Building Bazley's bound for ¹A₁, ³A₁ and ³B₂ in He₃H⁵⁺ (triangle with a tail, R = 1.25 bohr)

Two electrons move in the continuum around fixed nuclei: He(1), He(2) and He(3) form an equilateral triangle of side R, and H is a distance R beyond He(3), on the line from the triangle's centre, where R = 1.25. In atomic units Ĥ = h₁ + h₂ + 1/r₁₂, with h = −∇²/2 − 2/r_He(1) − 2/r_He(2) − 2/r_He(3) − 1/r_H. Energies omit the nuclear repulsion, 2/1.25 + 3·4/1.25 + 2·2/2.415 ≈ 12.856. The point group is C2v, with He(1) at (0, 0.63, −0.64), He(2) at (0, −0.63, −0.64), He(3) at (0, 0, 0.44) and H at (0, 0, 1.69). In each of the sectors ¹A₁ (totally symmetric), ³A₁ and ³B₂ (transforming like y), the levels are E₀ ≤ E₁ ≤ …, with each multiplet counted once. Which configurations carry the lower bound on E₀?

Bounds are rounded outwards (lower ones down, upper ones up). Gaps and percentages come from the printed numbers.

The states of h below −1.13 are counted by the eigenvalues above 1 of its Birman–Schwinger kernel. Expanding that in 2024 Sturmians, with a bound on the rest, shows that eigenvalue number 30 is at most 0.975, so there are only 29: 12×a₁ + 7×b₂ + 7×b₁ + 3×a₂. Gaussian orbitals |i⟩ approximate those, and 4×a₁ + b₂ + b₁ + a₂ more, marked °, allow for correlation. Bounds on their residuals prove h ≥ Σ eᵢ|i⟩⟨i| − 1.13(1 − P), where P projects on all 36. These are the main ones used below, with their radius about the centre of charge, their mean inverse distance from each kind of centre (which shows where they sit) and their e:

orbital | √⟨r²⟩ | ⟨1/r_He(1)⟩ | ⟨1/r_He(3)⟩ | ⟨1/r_H⟩ | e
1a₁ | 0.858 | 1.27 | 1.50 | 0.56 | −6.511
2a₁ | 1.07 | 1.08 | 1.63 | 0.71 | −4.978
1b₂ | 1.16 | 1.51 | 0.81 | 0.43 | −4.727
3a₁ | 1.8 | 0.57 | 0.89 | 1.14 | −3.174
2b₂ | 1.7 | 0.70 | 0.80 | 0.62 | −2.761
4a₁ | 1.8 | 0.67 | 0.67 | 0.56 | −2.662
5a₁ | 2.1 | 0.69 | 0.61 | 0.47 | −2.467
3b₂ | 2.5 | 0.59 | 0.48 | 0.33 | −2.124
7a₁ | 3.1 | 0.40 | 0.47 | 0.50 | −1.706
8a₁ | 2.8 | 0.46 | 0.48 | 0.52 | −1.662
13a₁° | 2.4 | 0.70 | 1.04 | 0.65 | −0.959

Without repulsion a configuration has its bare energy, the sum of its e. A state with an electron outside P is only known to lie above −6.511 − 1.13 = −7.641, a ceiling on every bound from these orbitals. Bazley's projection restores part of the repulsion: by Cauchy–Schwarz, 1/r₁₂ is at least the operator that is (Q r₁₂ Q)⁻¹ on a set Q of configurations and 0 elsewhere, so that replacement lowers every level. A bound is set either by an eigenvalue of the matrix inside Q or by something left outside. Q starts from the lowest configuration. Each later step adds the lowest one outside if that holds the bound down, and otherwise the one that gains most at that step. The first few give a certificate: with their bare energies D on a diagonal and a rounded matrix M ≥ Q r₁₂ Q, completing squares in D + M⁻¹ − x leaves as many negative ones as there are eigenvalues below x. That is done with the exact M⁻¹ and shown rounded, without terms under 0.0005, and rounding M and x can leave it a little below the table's row for the same configurations. The conclusions use each table's last row, and not these short certificates.

¹A₁ has 16·17/2 (a₁⊗a₁) + 8·9/2 (b₂⊗b₂) + 8·9/2 (b₁⊗b₁) + 4·5/2 (a₂⊗a₂) = 218 configurations. From above, 256 correlated Gaussians give −11.9086, which leaves 1.1134 to recover from bare (1a₁)².

added to Q | its bare energy | bound set by | E₀ ≥ | recovered
(1a₁)² | −6.511 − 6.511 = −13.022 | Q's matrix | −12.105 | 82.4%
(2a₁)² | −4.978 − 4.978 = −9.956 | Q's matrix | −12.080 | 84.6%
(1b₂)² | −4.727 − 4.727 = −9.454 | Q's matrix | −12.058 | 86.6%
1a₁ 3a₁ | −6.511 − 3.174 = −9.685 | Q's matrix | −12.041 | 88.1%
1a₁ 4a₁ | −6.511 − 2.662 = −9.173 | Q's matrix | −12.036 | 88.6%
1a₁ 13a₁° | −6.511 − 0.959 = −7.470 | Q's matrix | −12.030 | 89.1%
1a₁ 7a₁ | −6.511 − 1.706 = −8.217 | Q's matrix | −12.023 | 89.7%
all 218 |  | Q's matrix | −11.977 | 93.9%

For the first three, with x = −12.061:

rows of M | rows of M⁻¹, to four decimals | diagonal of D + M⁻¹ − x
1.092  −0.232  −0.192 | 0.9795  0.1745  0.1518 | 0.0185
−0.232  1.370  −0.078 | 0.1745  0.7635  0.0700 | 2.8685
−0.192  −0.078  1.329 | 0.1518  0.0700  0.7785 | 3.3855

The quadratic form is about 3.385(v₃ + 0.045v₁ + 0.021v₂)² + 2.867(v₂ + 0.060v₁)² + 0.0015v₁². Outside Q nothing is below 1a₁ 2a₁ at −11.489, so E₀ ≥ −12.061, against the table's −12.058.

³A₁ has 16·15/2 (a₁⊗a₁) + 8·7/2 (b₂⊗b₂) + 8·7/2 (b₁⊗b₁) + 4·3/2 (a₂⊗a₂) = 182 configurations. From above, 256 correlated Gaussians give −10.7333, which leaves 0.7557 to recover from bare 1a₁ 2a₁.

added to Q | its bare energy | bound set by | E₀ ≥ | recovered
1a₁ 2a₁ | −6.511 − 4.978 = −11.489 | Q's matrix | −10.820 | 88.5%
2a₁ 3a₁ | −4.978 − 3.174 = −8.152 | Q's matrix | −10.803 | 90.8%
1a₁ 5a₁ | −6.511 − 2.467 = −8.978 | Q's matrix | −10.798 | 91.4%
2a₁ 13a₁° | −4.978 − 0.959 = −5.937 | Q's matrix | −10.795 | 91.8%
2a₁ 7a₁ | −4.978 − 1.706 = −6.684 | Q's matrix | −10.791 | 92.4%
1b₂ 2b₂ | −4.727 − 2.761 = −7.488 | Q's matrix | −10.789 | 92.6%
2a₁ 8a₁ | −4.978 − 1.662 = −6.640 | Q's matrix | −10.786 | 93.0%
all 182 |  | Q's matrix | −10.762 | 96.2%

For the first three, with x = −10.799:

rows of M | rows of M⁻¹, to four decimals | diagonal of D + M⁻¹ − x
1.495  −0.304  0.185 | 0.6952  0.0977  −0.0518 | 0.0052
−0.304  2.055  −0.202 | 0.0977  0.5050  0.0399 | 3.1520
0.185  −0.202  2.102 | −0.0518  0.0399  0.4841 | 2.3051

The quadratic form is about 3.152(v₂ + 0.031v₁ + 0.013v₃)² + 2.305(v₃ − 0.023v₁)² + 0.0009v₁². Outside Q nothing is below 1a₁ 3a₁ at −9.685, so E₀ ≥ −10.799, against the table's −10.798.

³B₂ has 16·8 (a₁⊗b₂) + 8·4 (b₁⊗a₂) = 160 configurations. From above, 256 correlated Gaussians give −10.4672, which leaves 0.7708 to recover from bare 1a₁ 1b₂.

added to Q | its bare energy | bound set by | E₀ ≥ | recovered
1a₁ 1b₂ | −6.511 − 4.727 = −11.238 | Q's matrix | −10.557 | 88.3%
1b₂ 4a₁ | −4.727 − 2.662 = −7.389 | Q's matrix | −10.549 | 89.4%
1b₂ 3a₁ | −4.727 − 3.174 = −7.901 | Q's matrix | −10.542 | 90.3%
1a₁ 3b₂ | −6.511 − 2.124 = −8.635 | Q's matrix | −10.536 | 91.1%
2a₁ 2b₂ | −4.978 − 2.761 = −7.739 | Q's matrix | −10.533 | 91.5%
1b₂ 13a₁° | −4.727 − 0.959 = −5.686 | Q's matrix | −10.530 | 91.9%
1b₂ 7a₁ | −4.727 − 1.706 = −6.433 | Q's matrix | −10.526 | 92.4%
all 160 |  | Q's matrix | −10.505 | 95.1%

For the first three, with x = −10.543:

rows of M | rows of M⁻¹, to four decimals | diagonal of D + M⁻¹ − x
1.468  −0.199  −0.201 | 0.6988  0.0663  0.0631 | 0.0038
−0.199  2.087  0.010 | 0.0663  0.4855  0.0038 | 3.6395
−0.201  0.010  2.217 | 0.0631  0.0038  0.4568 | 3.0988

The quadratic form is about 3.639(v₂ + 0.018v₁ + 0.001v₃)² + 3.099(v₃ + 0.020v₁)² + 0.0013v₁². Outside Q nothing is below 2a₁ 1b₂ at −9.705, so E₀ ≥ −10.543, against the table's −10.542.

Taking out of the full Q every configuration with an orbital of one symmetry lowers the bounds by:

orbitals | ¹A₁ | ³A₁ | ³B₂
a₁ | 1.045 (to bare (1a₁)²) | 0.727 (to bare 1a₁ 2a₁) | 0.733 (to bare 1a₁ 1b₂)
b₂ | 0.025 | 0.006 | 0.733 (to bare 1a₁ 1b₂)
b₁ | 0.008 | 0.002 | 0.002
a₂ | 0.001 | under 0.001 | 0.002

The full bounds took 23 s. In the vector that attains each (uncertified), the slack comes from the projected repulsion and from replacing h by e. Those two parts reach from the unrounded bound up to that vector's own true energy, and so need not add up to the gap to the Gaussians' upper bound. That gap is also given relative to the ionization energy (the ion's ground energy, from a separate trial function, less this level's upper bound: −6.504 + 11.908 = 5.404 for ¹A₁, −6.504 + 10.733 = 4.229 for ³A₁, −6.504 + 10.467 = 3.963 for ³B₂).

sector | leading weights | true − projected repulsion | ⟨h₁ + h₂⟩ − bare | gap
¹A₁ | (1a₁)² 0.987, (2a₁)² 0.0048, 1a₁ 3a₁ 0.0032 | 1.0638 − 0.9998 = 0.0640 | 0.0147 | 0.0684 (1.3%)
³A₁ | 1a₁ 2a₁ 0.995, 2a₁ 3a₁ 0.0015, 1a₁ 5a₁ 0.00085 | 0.7274 − 0.7129 = 0.0145 | 0.0158 | 0.0287 (0.68%)
³B₂ | 1a₁ 1b₂ 0.996, 1a₁ 3b₂ 0.00078, 1b₂ 3a₁ 0.00066 | 0.7454 − 0.7222 = 0.0232 | 0.0175 | 0.0378 (0.95%)